Branching on symmetry in a 2-RDM bound: one C=C bond and two lone pairs of the anion C=[C-]O

The anion C₂H₃O⁻ (SMILES C=[C-]O, with its heavy atoms numbered from the left). Bond lengths in Å: C1–C2 1.34. We keep 8 electrons in 6 localized RHF/6-31G orbitals, and freeze the other 16. Filled in the mean field: 1 = σ(C1–C2), 2 = p(O), 3 = sp(C2), 4 = π(C1–C2). Empty: 5 = π*(C1–C2), 6 = σ*(C1–C2).

H = Σ h_pq E_pq + ½ Σ (pq|rs)(E_pq E_rs − δ_qr E_ps), where E_pq = a_p†a_q + b_p†b_q, and a and b annihilate up and down electrons. Our bounds are for this finite model, defined by these rounded integrals, with h_pq = h_qp, (pq|rs) = (qp|rs) = (rs|pq) and all others zero. Repulsion integrals under 5 were replaced by their mean field. All energies are in millihartree.
h11 = −3736, h22 = −2666, h33 = −2875, h44 = −2679, h55 = −2702, h66 = −2456, h13 = −64, h16 = 193, h24 = −108, h25 = 80, h36 = 67, h45 = 256
(11|11) = 755, (11|22) = 285, (11|33) = 430, (11|44) = 504, (11|55) = 513, (11|66) = 674, (22|22) = 737, (22|33) = 294, (22|44) = 247, (22|55) = 318, (22|66) = 290, (33|33) = 630, (33|44) = 344, (33|55) = 471, (33|66) = 452, (44|44) = 458, (44|55) = 433, (44|66) = 483, (55|55) = 514, (55|66) = 519, (66|66) = 655
(13|13) = 20, (14|14) = 62, (15|15) = 27, (16|16) = 143, (25|25) = 27, (34|34) = 18, (35|35) = 54, (36|36) = 30, (45|45) = 115, (46|46) = 26, (56|56) = 41
(11|13) = −18, (11|24) = 6, (11|25) = −37, (11|36) = −45, (11|45) = −6, (22|13) = −9, (22|16) = −37, (22|25) = 91, (22|36) = 15, (22|45) = −51, (33|13) = 25, (33|16) = −91, (33|24) = 20, (33|25) = −31, (33|36) = 22, (33|45) = −112, (44|13) = −8, (44|16) = 33, (44|25) = −31, (44|36) = −30, (44|45) = 42, (55|13) = 6, (55|16) = −47, (55|24) = 12, (55|25) = −33, (55|36) = −12, (55|45) = −53, (66|13) = −13, (66|16) = −11, (66|24) = 6, (66|25) = −37, (66|36) = −31, (66|45) = −9
(13|16) = −21, (13|36) = −8, (13|45) = −18, (14|15) = −8, (14|26) = −6, (14|34) = 8, (14|35) = −27, (14|46) = 11, (14|56) = 44, (15|34) = −14, (15|35) = 18, (15|46) = 23, (15|56) = −15, (16|24) = −14, (16|36) = −17, (16|45) = 97, (23|34) = 5, (23|35) = −9, (24|25) = −5, (24|45) = −18, (26|56) = −6, (34|35) = −29, (34|46) = −9, (34|56) = 9, (35|46) = 6, (35|56) = −23, (36|45) = −15

We want a narrow window on the energy E of the lowest singlet. Does symmetry help more than further positivity conditions? The variational 2-RDM (two-electron reduced density matrix) lower bound, or bootstrap, is a semidefinite program. Its unknowns are the one- and two-body moments (expectation values), and it minimizes ⟨H⟩ under conditions that the true state meets. The moments that it finds, the minimizer, need not be those of any state. They can be taken real, and averaged over spin rotations and the changes of orbitals' signs that leave H unchanged. We start with the sum rules ⟨N⟩ = 8, ⟨E_pq N⟩ = 8⟨E_pq⟩ and ⟨S²⟩ = 0, and with ⟨O†O⟩ ≥ 0 for every O that removes two electrons (the P condition), adds two (Q) or moves one (G). Our plan from the start is to branch on a symmetry. In the first step we compare that with some cheap conditions, and then we set a target for the gap. At each later step we try further conditions, going on to larger ones, up to a limit, if none gains much. We shortlist them by their results, and from that list keep the cheapest that meets the target, or else the cheapest that gains at least two thirds as much as the best.

For orbital 1, say, α1 = a1†a1, β1 = b1†b1, α1′ = 1 − α1, n1 = E11, m1 = 2 − n1, S1 is its spin, and z1, s1 and d1 project on zero, single and double occupation. A configuration lists the number of electrons in each orbital. The upper bound comes from a trial state, here the lowest singlet eigenvector, at −13161.288. Its main configurations, with their weights rounded down, are 222200 96.2%, 222020 1.8%, 122111 0.75%, 220220 0.34%, 222110 0.28%, 022202 0.26%. Numbers are computed in floating point unless they are called proved. Proved bounds are rounded outwards. Unproved energies and gains can be off by 1 in their last digit, as we round them so that they add up. Working uses the printed numbers, an expectation value given without working uses the unrounded moments, and a 0 may be a small number rounded.

Step 1. P, Q and G give −13162.744, which leaves a gap of 1.456. We show a few of the moments, rounded, in units of 10⁻⁵. We mostly pick ones that differ a lot from the trial state's, or that a test below depends on.
moment | meaning | trial state | minimizer
z1 | σ(C1–C2) empty | 291 | 338
m1m3 | holes in σ(C1–C2) times holes in sp(C2) | 40 | 343
m1n6 | holes in σ(C1–C2) times electrons in σ*(C1–C2) | 1927 | 2244
n5n6 | electrons in π*(C1–C2) times electrons in σ*(C1–C2) | 950 | 1590
S5·S6 | spin correlation of π*(C1–C2) and σ*(C1–C2) | −279 | −402
E54² | a pair from π(C1–C2) to π*(C1–C2) | −26821 | −27819
E61² | a pair from σ(C1–C2) to σ*(C1–C2) | −10405 | −11343
Against the trial state, the minimizer changes the terms of H that move no electrons by +2.78. Among the others, it saves most on moving a pair from σ(C1–C2) to σ*(C1–C2) (−1.34), then a pair from π(C1–C2) to π*(C1–C2) (−1.15), then two electrons from σ(C1–C2) and π(C1–C2) to π*(C1–C2) and σ*(C1–C2) (−0.70).
With K = n5 + n6 electrons excited, ⟨K(K − 1)⟩/⟨K⟩ would be 1 for double excitations alone. It is 0.99 in the trial state and 1.14 in the minimizer, whose excitations come in larger bunches.

To find the numbered tests, we scan thousands of simple inequalities at the minimizer, and pick a few that it breaks, favouring short ones with a large estimated gain. For contrast, we sometimes add one that it meets.

(1) X = n6 − m1, the electrons in σ(C1–C2) and σ*(C1–C2) less 2, takes integer values, so X² ≥ X.
⟨X⟩ = ⟨n6 − m1⟩ = 1668 − 1460 = 208
⟨X²⟩ = ⟨m1 + n6 + 2 z1 + 2 d6 − 2 m1n6⟩ = 1460 + 1668 + 2(338) + 2(398) − 2(2244) = 112
⟨½X(X − 1)⟩ = ½(112) − ½(208) = −48, which is impossible. The trial state gives 88.

Erdahl's T1 condition is ⟨O†O + OO†⟩ ≥ 0 for any sum O of products of three annihilators. The three-body terms cancel. T2 is like T1, but for products of a creator followed by two annihilators. T2′ extends T2 by letting each of its two squares add its own single annihilators, on any of the same orbitals, to O. Braces limit O to some orbitals. Three sets in braces give the orbitals for each of O's three factors. Doublet or quartet limits O to that spin. We can ask that a few orbitals have a positive reduced density matrix, with only the electron numbers and spins that the other orbitals can complete. Its higher moments are new unknowns, shared with any other condition on those orbitals.
A condition's cost is its number of Lagrange multipliers: one for an equation or inequality, and r(r + 1)/2 for each spin block with r rows, which makes 2034 for P, Q and G. Its least eigenvalue is that of its matrix at the current minimizer, in the moments' units, with a row for each distinct product of operators. Its gain is the rise in the bound when we add it and solve again. A density matrix has a row for each allowed state. Higher moments are chosen to make the least eigenvalue as large as possible, even where kept conditions share them.
To search for good orbitals for a type of condition, we estimate the gains of many choices, solve with up to three of the most promising, and list the best. Other candidates may just take the orbitals of a numbered test. In all we solve with 12 conditions, and list 5.
condition | cost | least eigenvalue | gain
density matrix of {1,6} | 15 | −6.0 | 0.032
T2′ on {1,5} | 81 | −11 | 0.000
T2 on {1,4,5}†{1}{3,5,6} | 216 | −73 | 0.181
T1 on {1,3,4,6} | 220 | −80 | 0.140
quartet T2 on {1,3,5,6} | 300 | −84 | 0.309

Now consider symmetry. Every term of H changes the number of electrons in {1,3,6} by an even amount, so an eigenstate can be taken to have a definite parity there, which is that of the number of singly occupied orbitals.
{1,3,6} is even in the trial state, which requires four inequalities. The minimizer does worst on s1 + s3 − s6 ≥ 0, with ⟨s1 + s3 − s6⟩ = 783 + 165 − 872 = 76, which passes this test.

We can add the density matrix of such a set with both parities, or branch: solve once with only its even states and once with only its odd ones, and take the lower of the two bounds.
orbitals | both parities | even | odd | gain
{1,3,6} | −13162.376 | −13162.362 | −12866.549 | 0.382
As planned, we branch on {1,3,6}, which gains more than the best of the conditions above, though we put a low cap on their cost. The density matrix with both parities already gives 0.368 of that gain. Adding all of T1 instead would gain 0.868 at a cost of 2695. The odd branch is already above the trial state, so only the even one needs more work, and its gap is 1.074. We set a target of 0.15. From now on, a density matrix keeps only the states that can occur in that branch.

Step 2.
moment | meaning | trial state | minimizer
z4 | π(C1–C2) empty | 1897 | 2126
m4n5 | holes in π(C1–C2) times electrons in π*(C1–C2) | 8671 | 9465
S4·S6 | spin correlation of π(C1–C2) and σ*(C1–C2) | 156 | 189
E54² | a pair from π(C1–C2) to π*(C1–C2) | −26821 | −27831
E61² | a pair from σ(C1–C2) to σ*(C1–C2) | −10405 | −11279

(2) The spin of σ(C1–C2) can't pair fully with π(C1–C2) and σ*(C1–C2) at once. They have spin j ≤ 1, and its product with a spin ½ is at least −(j + 1)/2. So S1·(S4 + S6) ≥ −s1.
⟨s1 + S1·S4 + S1·S6⟩ = 766 + (−283) + (−468) = 15, so it holds. The trial state gives 46.

(3) This tests the amplitude for moving two electrons from sp(C2) and π*(C1–C2) to π(C1–C2) and σ*(C1–C2) with the T2 operators u = b4†a4a5, v = b6†a5a6 and w = b3†a4a6, writing (u,v) for ⟨u†v + vu†⟩.
(u,u) = ⟨α4β4′α5 + α4′β4α5′⟩ = ⟨α4′ − α4′β4′ − α4′α5 + β4′α5⟩ = 2618 − 2126 − 2584 + 2149 = 57
(v,v) = ⟨α5α6β6′ + α5′α6′β6⟩ = ⟨β6 + α5α6 − α5β6 − α6β6⟩ = 814 + 204 − 389 − 405 = 224
(w,w) = ⟨β3′α4α6 + β3α4′α6′⟩ = ⟨α4′ − β3′α4′ + β3′α6 − α4′α6⟩ = 2618 − 30 + 63 − 224 = 2427
(u,v) = ⟨a4†b6†b4a6⟩ = −126
(u,w) = ⟨−a6†b4†b3a5⟩ = 85
(v,w) = ⟨−a4†b6†b3a5⟩ = 287
For O = 9u + 5v − w, (O,O) = 81(57) + 25(224) + 2427 + 90(−126) − 18(85) − 10(287) = −3096, which is impossible. The trial state gives 2717. Mixing in 3096/5813 ≈ 53% of the trial state would repair it, so alone it can close at most that much of the gap.

We solve with 21 conditions, and list 10.
condition | cost | least eigenvalue | gain
(3) alone | 1 | – | 0.013
(3) with any coefficients | 6 | −30 | 0.014
T2 on {4,5}†{4}{1,6} | 46 | −82 | 0.024
density matrix of {1,4,5} | 80 | −9.8 | 0.064
T2′ on {1,4}†{4}{4,5} | 81 | −18 | 0.002
T2′ on {1,2} | 81 | 8.2 | 0.000
T1 on {3,4,5,6} | 220 | −61 | 0.049
quartet T2 on {1,3,5,6} | 300 | −22 | 0.056
T2′ on {4,5}†{4,5}{1,3,6} | 673 | −166 | 0.307
T1 on {1,3,4}{1,5,6}{3,4,5,6} | 721 | −157 | 0.365
We keep T2′ on {4,5}†{4,5}{1,3,6}, and the gap falls to 0.767.

Step 3. The unit is now 10⁻⁴.
moment | meaning | trial state | minimizer
m4 | holes in π(C1–C2) | 493 | 512
n5 | electrons in π*(C1–C2) | 572 | 593
m4n5 | holes in π(C1–C2) times electrons in π*(C1–C2) | 867 | 910
E54² | a pair from π(C1–C2) to π*(C1–C2) | −2682 | −2732
E61E54 | electrons from σ(C1–C2) to σ*(C1–C2) and from π(C1–C2) to π*(C1–C2) | −1581 | −1621

We solve with 14 conditions, and list 6.
condition | cost | least eigenvalue | gain
T1 on {3,4,5,6} | 220 | −0.53 | 0.001
density matrix of {1,4,5,6} | 364 | −0.42 | 0.334
T2′ on {1,3,5} | 606 | −1.3 | 0.005
T2′ on {1,3,4}†{5,6}{1,5,6} | 640 | −2.0 | 0.050
T2 on {1,4,5,6}†{5}{1,3,4,6} | 664 | −1.2 | 0.035
T1 on {1,3,4}{1,5,6}{3,4,5,6} | 721 | −4.1 | 0.139
The last addition has cut the gain of T1 on {3,4,5,6} from 0.049 to 0.001. We keep the density matrix of {1,4,5,6}, and the gap falls to 0.433.

Step 4.
moment | meaning | trial state | minimizer
m4 | holes in π(C1–C2) | 493 | 500
n5 | electrons in π*(C1–C2) | 572 | 580
n6 | electrons in σ*(C1–C2) | 153 | 159
E61² | a pair from σ(C1–C2) to σ*(C1–C2) | −1041 | −1058
E61E54 | electrons from σ(C1–C2) to σ*(C1–C2) and from π(C1–C2) to π*(C1–C2) | −1581 | −1610
Against the trial state, the minimizer changes the terms of H that move no electrons by +1.09. Among the others, it saves most on moving two electrons from σ(C1–C2) and π(C1–C2) to π*(C1–C2) and σ*(C1–C2) (−0.49), then a pair from σ(C1–C2) to σ*(C1–C2) (−0.25), then a pair from π(C1–C2) to π*(C1–C2) (−0.24).

We solve with 14 conditions, and list 7.
condition | cost | least eigenvalue | gain
density matrix of {2,4,5} | 49 | −0.43 | 0.040
density matrices of {1,3,5} and {2,4,5} | 129 | −0.43 | 0.060
density matrix of {1,3,5,6} | 159 | −0.20 | 0.230
T1 on {3,4,5,6} | 220 | −0.26 | 0.001
T1 on {1,3,4}{1,5,6}{3,4,5,6} | 721 | −2.7 | 0.074
T1 on {1,3,4,5,6} | 875 | −3.3 | 0.092
T2 on {1,2,3,4,6}†{5,6}{1,4,5} | 1865 | −2.3 | 0.050
We keep the density matrix of {1,3,5,6}, and the gap falls to 0.203.

Step 5. The unit is now 10⁻⁵.
moment | meaning | trial state | minimizer
m1 | holes in σ(C1–C2) | 1392 | 1417
n5 | electrons in π*(C1–C2) | 5716 | 5755
n6 | electrons in σ*(C1–C2) | 1530 | 1562
E61² | a pair from σ(C1–C2) to σ*(C1–C2) | −10405 | −10532
E61E54 | electrons from σ(C1–C2) to σ*(C1–C2) and from π(C1–C2) to π*(C1–C2) | −15815 | −15949

We solve with 12 conditions, and list 5.
condition | cost | least eigenvalue | gain
density matrices of {1,2,3}, {1,2,4}, {1,2,5} and {2,4,5} | 289 | −0.31 | 0.002
density matrix of {3,4,5,6} | 364 | −1.9 | 0.055
T1 on {1,3,4,5,6} | 875 | −12 | 0.040
T2 on {1,3,4,5}†{5,6}{1,3,4} | 1476 | −7.6 | 0.029
T2′ on {1,3,4}†{5,6}{1,3,4,5} | 1771 | −14 | 0.026
We keep the density matrix of {3,4,5,6}, and the gap falls to 0.148.

That meets the target. Without branching, the same additions and the density matrix of {1,3,6} with both parities would leave 0.158. For comparison, the even branch would leave 0.546 with all of T1 at a cost of 2695, or 0.027 with all of T2′ at a cost of 30201.

For the conditions that we kept, the Lagrange multipliers write H as a constant plus terms with nonnegative expectation values (a sum-of-squares certificate, too long to print). Rounding them and the trial state, checking in exact arithmetic and rounding the result outwards proves that the odd branch is at least −12866.549, and that −13161.436 ≤ E ≤ −13161.287.
Evaluating the certificate in the trial state shows where the remaining gap is, rounded so as to add up: 0.006 in P, 0.017 in Q, 0.110 in G, 0.010 in the density matrix of {1,4,5,6}, 0.003 in the density matrix of {1,3,5,6} and 0.002 in the density matrix of {3,4,5,6}. The other conditions have under 0.001 each.